Hydrogen in a hard sphere with a field gradient, a tetrahedral field and a magnetic field

In atomic units and without spin, H = ½(p + A)² − 1/r + 0.4(2z² − x² − y²) + 0.5(x²z − y²z), with A = ½(−y, x, 0), in the continuum ball r < 2, with ψ = 0 at its wall. Enclose E, the lowest level with L_z ≡ 0 mod 2. Levels are counted within that sector.

Bounds are rounded outwards (lower ones and floors down, upper ones up). Gaps come from the printed numbers.

Split off U = 0.4(2z² − x² − y²) + 0.5(x²z − y²z) + 0.125(x² + y²), which is at least −1.6 − 1.54 = −3.14 in the ball. The rest, including ½L_z, separates, and local energies bound its first levels:
level | orbital (m) | at least | with U = −3.14
1 | 1s | −0.126 | −3.266
2 | 2p (0) | 1.576 | −1.564
3 | 3d (−2) | 2.327 | −0.813
4 | 3d (0) | 3.327 | 0.187
5 | 2s | 3.327 | 0.187
6 | 3d (2) | 4.327 | 1.187
7 | 4f (−2) | 4.342 | 1.202
8 | 4f (0) | 5.342 | 2.202
9 | 5g (−4) | 5.646 | 2.506
10 | 3p (0) | 6.269 | 3.129

Try f = (2 − r)Y(0, 0), where Y(ℓ, m) are normalized spherical harmonics with Condon–Shortley signs.
  (2z² − x² − y²)Y(0, 0) = r²[(2√5/5)Y(2, 0)], and ⟨r²⟩ = 8/7.
  (x²z − y²z)Y(0, 0) = r³[(√210/105)Y(3, 2) + (√210/105)Y(3, −2)], and ⟨r³⟩ = 10/7.
  (x² + y²)Y(0, 0) = r²[(2/3)Y(0, 0) − (2√5/15)Y(2, 0)], and ⟨r²⟩ = 8/7.
With ⟨½p²⟩ = 5/4 and ⟨1/r⟩ = 5/4, E ≤ 1.25 − 1.25 + 2/21 ≤ 0.096, and the variance is 0.9451. Temple's bound E ≥ ⟨H⟩ − variance/(ρ − ⟨H⟩) needs a floor ρ under level 2 but above ⟨H⟩, and −1.564 is too low.

To raise it, replace U by sU − 3.14(1 − s), so that every level rises with s. A floor ρ for one level then stays valid at larger s. There, each negative root of (H − ρ)v = μ(H − ρ)²v in a basis gives a floor ρ + 1/μ for one of the levels below (Lehmann). With 511 polynomials, and each s chosen beforehand from their Ritz values:
s | floor used | new floors, from level 1 | seconds, given the matrices
0.2 | 3.129 for level 10 | −2.625, −0.836, −0.227, 0.779, 0.968, 1.772, 1.860, 2.930, 3.060 | 0.09
0.5 | 2.930 for level 8 | −1.669, 0.242, 0.650, 1.662, 2.130, 2.644, 2.840 | 0.08
0.6 | 2.644 for level 6 | −1.352, 0.596, 0.943, 1.955, 2.515 | 0.1
0.75 | 2.515 for level 5 | −0.877, 1.119, 1.388, 2.394 | 0.1
1 | 2.394 for level 4 | −0.089, 1.954, 2.155 | 0.1
With ρ = 1.954 as the floor for level 2, the single function f gives about 0.0952 − 0.9451/1.859, so E ≥ −0.42. Three orthogonal functions, each normalized, do better:
function | row of H | row of H² | coefficient
(2 − r)Y(0, 0) | 0.0952, 0.7244, 0.4423 | 0.9542, 3.9551, 2.3251 | 20
(2 − r)(r − 1)Y(0, 0) | 0.7244, 3.6111, 0.4681 | 3.9551, 21.6335, 5.1238 | −3
r²(2 − r)Y(2, 0) | 0.4423, 0.4681, 4.3367 | 2.3251, 5.1238, 29.1719 | −1
That mixture has ⟨H⟩ ≈ −26.8948/410 ≈ −0.0656, ⟨H²⟩ ≈ 68.6802/410 ≈ 0.1675 and variance 0.163, so −0.147 ≤ E ≤ −0.065.

Lehmann's lower bound is Temple's for the best mixture. Here it and Ritz's upper bound use polynomials in r, x, y and z that vanish at the wall, and Δ ≈ 2.04 is the distance to level 2.
degree | functions | Lehmann from 1.954 | Ritz | gap/Δ | seconds, given the matrices
1 | 1 | −0.42 | 0.10 | 0.25 | 0.005
2 | 3 | −0.16 | −0.04 | 0.059 | 0.005
3 | 8 | −0.111 | −0.080 | 0.015 | 0.004
4 | 16 | −0.0930 | −0.0878 | 0.0025 | 0.005
5 | 29 | −0.08942 | −0.08852 | 4.4e-4 | 0.006
7 | 72 | −0.088669 | −0.088654 | 7.4e-6 | 0.009
9 | 145 | −0.08865605 | −0.08865572 | 1.6e-7 | 0.02
The first floor, −1.564, is below E itself.

The best function has ⟨2z² − x² − y²⟩ ≈ −0.172 (f has 0), ⟨x²z − y²z⟩ ≈ −0.0156 (f has 0) and ⟨x² + y²⟩ ≈ 0.643 (f has 0.762), and its largest weights are 0.99096 on Y(0, 0), 0.00827 on Y(2, 0), 5.0e-4 on Y(3, −2), 2.4e-4 on Y(3, 2) and 2.5e-5 on Y(4, 0) (uncertified).

Scaling the applied fields:
factor | steps in s | level 2's floor before | after | lower | upper
0.1 | 1 | 1.262 | 1.620 | −0.12476 | −0.12475
0.3 | 1 | 0.634 | 1.709 | −0.12252 | −0.12251
0.7 | 5 | −0.622 | 1.879 | −0.10892 | −0.10891
1 | 5 | −1.564 | 1.954 | −0.08866 | −0.08865
1.3 | 9 | −2.506 | 1.172 | −0.05822 | −0.05821